An electron in a fourfold-symmetric island with 9 facets

In nm, the crystal is cut out by z ≥ 0, x + y ≤ 5 and x + z ≤ 7, with their images under x → −x, y → −y and x ↔ y. Bound the lowest eigenvalue λ of the continuum −∇² with hard walls, and the confinement energy 38.1λ/m meV for an effective mass of m = 0.067 electron masses.

Bounds are rounded outwards (lower ones down, upper ones up). Gaps, percentages and energies in meV come from the printed bounds.

facet | copies | corners | area | distance from (0, 0, 3) | copies×area/distance
z = 0 | 1 | (0, −5, 0), (5, 0, 0), (0, 5, 0), (−5, 0, 0) | 50 | 3 | 50/3
x + y = 5 | 4 | (5, 0, 0), (0, 5, 0), (0, 5, 2), (5/2, 5/2, 9/2), (5, 0, 2) | 65√2/4 | 5√2/2 | 26
x + z = 7 | 4 | (5, 0, 2), (5/2, 5/2, 9/2), (0, 0, 7), (5/2, −5/2, 9/2) | 25√2/2 | 2√2 | 25

The volume is 50 + 325/3 + 200/3 = 225, and a ball of that volume has a lower level (Faber–Krahn), so λ ≥ 0.6932. A trial state that is constant on scaled copies of the surface gives λ ≤ π²Σ(area/distance)/(3×volume) ≈ π²×67.6667/(3×225.000), at most 0.9894.

The section at height z has the area S = 50 for 0 ≤ z ≤ 2, 34 + 16z − 4z² for 2 ≤ z ≤ 9/2 and 196 − 56z + 4z² for 9/2 ≤ z ≤ 7. By Faber–Krahn in the plane it costs at least V = (2.4048255…)²π/S, so the lowest level of −f″ + Vf is a lower bound. With each slab's least V, integrate −f″ + Vf = 0.698f downwards from f(7) = 0:

down to z | largest S | V ≥ | −f′/f
6.8 | 0.1600 | 113 | 10.9
6.4 | 1.440 | 12.6 | 3.68
6 | 4.000 | 4.54 | 2.23
5.6 | 7.840 | 2.31 | 1.55
5.2 | 12.96 | 1.40 | 1.14
4.8 | 19.36 | 0.938 | 0.851
4.4 | 26.96 | 0.673 | 0.627
4 | 34.00 | 0.534 | 0.448
3.6 | 39.76 | 0.456 | 0.296
3.2 | 44.24 | 0.410 | 0.160
2.8 | 47.44 | 0.382 | 0.029
2.4 | 49.36 | 0.368 | −0.104
2 | 50.00 | 0.363 | −0.251
1.6 | 50.00 | 0.363 | −0.431
1.2 | 50.00 | 0.363 | −0.689
0.8 | 50.00 | 0.363 | −1.15
0.4 | 50.00 | 0.363 | −2.41
0 | 50.00 | 0.363 | −140

With no node, λ ≥ 0.698. Among states even under x → −x and y → −y, Liu's Crouzeix–Raviart bound (10700 faces) puts the first two levels above 0.731 and 1.5. Given the second, Lehmann–Goerisch turns each Ritz upper bound into a lower one, here with polynomials on 44 tetrahedra:

degree | functions | lower | upper | gap/upper | time
2 | 60 | 0.779 | 0.808 | 3.6% | 10 ms
3 | 200 | 0.79347 | 0.79427 | 0.10% | 30 ms
4 | 472 | 0.79385 | 0.79397 | 0.015% | 40 ms
6 | 1588 | 0.793915 | 0.793928 | 0.0016% | 0.3 s

With 0.793915 ≤ λ ≤ 0.793928, the energy is 451.465 to 451.473 meV, of which Faber–Krahn proves 87% and the slices 88%. The lowest level that is odd under x → −x lies in [1.47240, 1.47301], by the same method, so it is 385.81 to 386.18 meV higher.